Three lower bounds compared for a quartic-plus-sextic potential in two dimensions

(a) A particle in two dimensions has H = −∇² + V with V = 2r⁶ − r⁴/4 (ħ²/2m = 1). E₀ is its lowest energy. Bound E₀ by a solvable potential, by a factorization and by Temple's inequality.
(b) As in (a), with V = 2r⁶ − 4r⁴.

Bounds are rounded outwards (lower ones down, upper ones up), and energy variances are rounded up. Gaps, percentages and ratios of misses come from the rounded numbers as printed.

(a) The ground state has no node, so work among radial states. Here ∇²ψ = ψ″ + ψ′/r, with weight r.

The harmonic potential V₀ = 9r²/4 has levels eₙ = (3/2)(4n + 2). Since
  V − V₀ + 29/27 = 2r⁶ − r⁴/4 − 9r²/4 + 29/27 = (r² − 2/3)²(2r² + 29/12) + r²/12 ≥ 0
min–max gives E₀ ≥ 3 − 29/27 = 52/27.

For real W(r), integrating ‖ψ′ + Wψ‖² by parts gives H = A†A + U, with A = d/dr + W and U = V + div W − W², where div W = W′ + W/r (it is enough to treat ψ that vanish near r = 0). As A†A ≥ 0, E₀ ≥ inf U, and a number lies under U if the difference can be written with no negative term. With W = br³ + ar, U = (2 − b²)r⁶ − (2ab + 1/4)r⁴ + (4b − a²)r² + 2a, and inf U is largest near a = 1.42 and b = 0.798. For W = 5r³/6 + 17r/12,
  div W = 10r²/3 + 17/6 and W² = 25r⁶/36 + 85r⁴/36 + 289r²/144
  U = 47r⁶/36 − 47r⁴/18 + 191r²/144 + 17/6
  U − 17/6 = 47r⁶/36 − 47r⁴/18 + 191r²/144 = (47/36)r²(r² − 1)² + r²/48 ≥ 0
so E₀ ≥ 17/6 > 2.833.

Let E₁ be the next level in this sector. The harmonic potential V₀ = 9r² has levels eₙ = 3(4n + 2). Since
  V − V₀ + 31/4 = 2r⁶ − r⁴/4 − 9r² + 31/4 = (r² − 5/4)²(2r² + 15/4) + (r² − 11/8)² ≥ 0
min–max gives E₁ ≥ 18 − 31/4 = 41/4. If E₁ ≥ ρ, then (H − E₀)(H − ρ) ≥ 0, so a state of mean energy η < ρ and variance σ² gives Temple's bounds η − σ²/(ρ − η) ≤ E₀ ≤ η.

For ψ = (1 + 2r²)φ with φ = e^(−2r²), (H − 3)ψ = (4r⁸ + 3r⁶/2 − 129r⁴/4 + 26r² − 3)φ. Averaging over the normalized φ², ⟨rⁿ⁺²⟩/⟨rⁿ⟩ = (n + 2)/8, so ⟨r²⟩ = 1/4, ⟨r⁴⟩ = 1/8, ⟨r⁶⟩ = 3/32, ⟨r⁸⟩ = 3/32, ⟨r¹⁰⟩ = 15/128, ⟨r¹²⟩ = 45/256, ⟨r¹⁴⟩ = 315/1024 and ⟨r¹⁶⟩ = 315/512. Then
  ‖ψ‖² = ⟨4r⁴ + 4r² + 1⟩ = 1/2 + 1 + 1 = 5/2
  (ψ, (H − 3)ψ) = ⟨8r¹⁰ + 7r⁸ − 63r⁶ + 79r⁴/4 + 20r² − 3⟩ = 15/16 + 21/32 − 189/32 + 79/32 + 5 − 3 = 5/32
  ‖(H − 3)ψ‖² = ⟨16r¹⁶ + 12r¹⁴ − 1023r¹²/4 + 445r¹⁰/4 + 17505r⁸/16 − 1686r⁶ + 1739r⁴/2 − 156r² + 9⟩ = 315/32 + 945/256 − 46035/1024 + 6675/512 + 52515/512 − 2529/16 + 1739/16 − 39 + 9 = 4925/1024
so η = 3 + (5/32)/(5/2) = 49/16 and σ² = (4925/1024)/(5/2) − (1/16)² = 983/512. Thus E₀ ≥ 49/16 − (983/512)/(41/4 − 49/16) = 10287/3680 > 2.795.

So 2.833 ≤ E₀ ≤ 3.063, a gap of 7.6% of the zero-point energy (3.01). Numerically (uncertified) E₀ ≈ 3.0117. On the same scale the lower bounds 1.925, 2.833 and 2.795 miss it by 36%, 5.9% and 7.2%, and the upper by 1.7%. Here the factorization comes 0.2167/0.1787 ≈ 1.2 times closer than Temple's inequality.

(b) The harmonic potential V₀ = r² has levels eₙ = 4n + 2. Since
  V − V₀ + 19/5 = 2r⁶ − 4r⁴ − r² + 19/5 = 2r²(r² − 3/2)² + 2(r² − 11/8)² + 3/160 ≥ 0
min–max gives E₀ ≥ 2 − 19/5 = −9/5.

With W = kr³ + br² + a, U = (2 − k²)r⁶ − 2bkr⁵ − (b² + 4)r⁴ − 2akr³ + (4k − 2ab)r² + 3br − a² + a/r, and inf U is largest near a = 0.313, b = −0.761 and k = 1.39. For W = 7r³/5 − 4r²/5 + 7/20,
  div W = 28r²/5 − 12r/5 + 7/(20r) and W² = 49r⁶/25 − 56r⁵/25 + 16r⁴/25 + 49r³/50 − 14r²/25 + 49/400
  U = r⁶/25 + 56r⁵/25 − 116r⁴/25 − 49r³/50 + 154r²/25 − 12r/5 − 49/400 + 7/(20r)
  r(U − 1/2) = r⁷/25 + 56r⁶/25 − 116r⁵/25 − 49r⁴/50 + 154r³/25 − 12r²/5 − 249r/400 + 7/20 = (r − 5/4)²[(r − 1/2)²(r³/25 + 119r²/50 + 27017r/8000 + 112/125) + 1123r³/8000 + 949r²/8000] + 539r²/64000 + 75r/4096 ≥ 0
so E₀ ≥ 1/2 = 0.5.

The harmonic potential V₀ = 4r² has levels eₙ = 2(4n + 2). Since
  V − V₀ + 69/8 = 2r⁶ − 4r⁴ − 4r² + 69/8 = 2r²(r² − 7/4)² + 3(r² − 27/16)² + 21/256 ≥ 0
min–max gives E₁ ≥ 12 − 69/8 = 27/8.

For ψ = (1 + r²)φ with φ = e^(−3r²/2), (H − 1)ψ = (2r⁸ − 2r⁶ − 13r⁴ + 8r² + 1)φ. Averaging over the normalized φ², ⟨rⁿ⁺²⟩/⟨rⁿ⟩ = (n + 2)/6, so ⟨r²⟩ = 1/3, ⟨r⁴⟩ = 2/9, ⟨r⁶⟩ = 2/9, ⟨r⁸⟩ = 8/27, ⟨r¹⁰⟩ = 40/81, ⟨r¹²⟩ = 80/81, ⟨r¹⁴⟩ = 560/243 and ⟨r¹⁶⟩ = 4480/729. Then
  ‖ψ‖² = ⟨r⁴ + 2r² + 1⟩ = 2/9 + 2/3 + 1 = 17/9
  (ψ, (H − 1)ψ) = ⟨2r¹⁰ − 15r⁶ − 5r⁴ + 9r² + 1⟩ = 80/81 − 10/3 − 10/9 + 3 + 1 = 44/81
  ‖(H − 1)ψ‖² = ⟨4r¹⁶ − 8r¹⁴ − 48r¹² + 84r¹⁰ + 141r⁸ − 212r⁶ + 38r⁴ + 16r² + 1⟩ = 17920/729 − 4480/243 − 1280/27 + 1120/27 + 376/9 − 424/9 + 76/9 + 16/3 + 1 = 7045/729
so η = 1 + (44/81)/(17/9) = 197/153 and σ² = (7045/729)/(17/9) − (44/153)² < 5.04. Thus E₀ ≥ 197/153 − 5.04/(27/8 − 197/153) > −1.13.

So 0.50 ≤ E₀ ≤ 1.29, a gap of 25% of the zero-point energy (3.15). Numerically (uncertified) E₀ ≈ 0.781. On the same scale the lower bounds −1.80, 0.50 and −1.13 miss it by 82%, 8.9% and 61%, and the upper by 16%. Here the factorization comes 1.911/0.281 ≈ 6.8 times closer than Temple's inequality.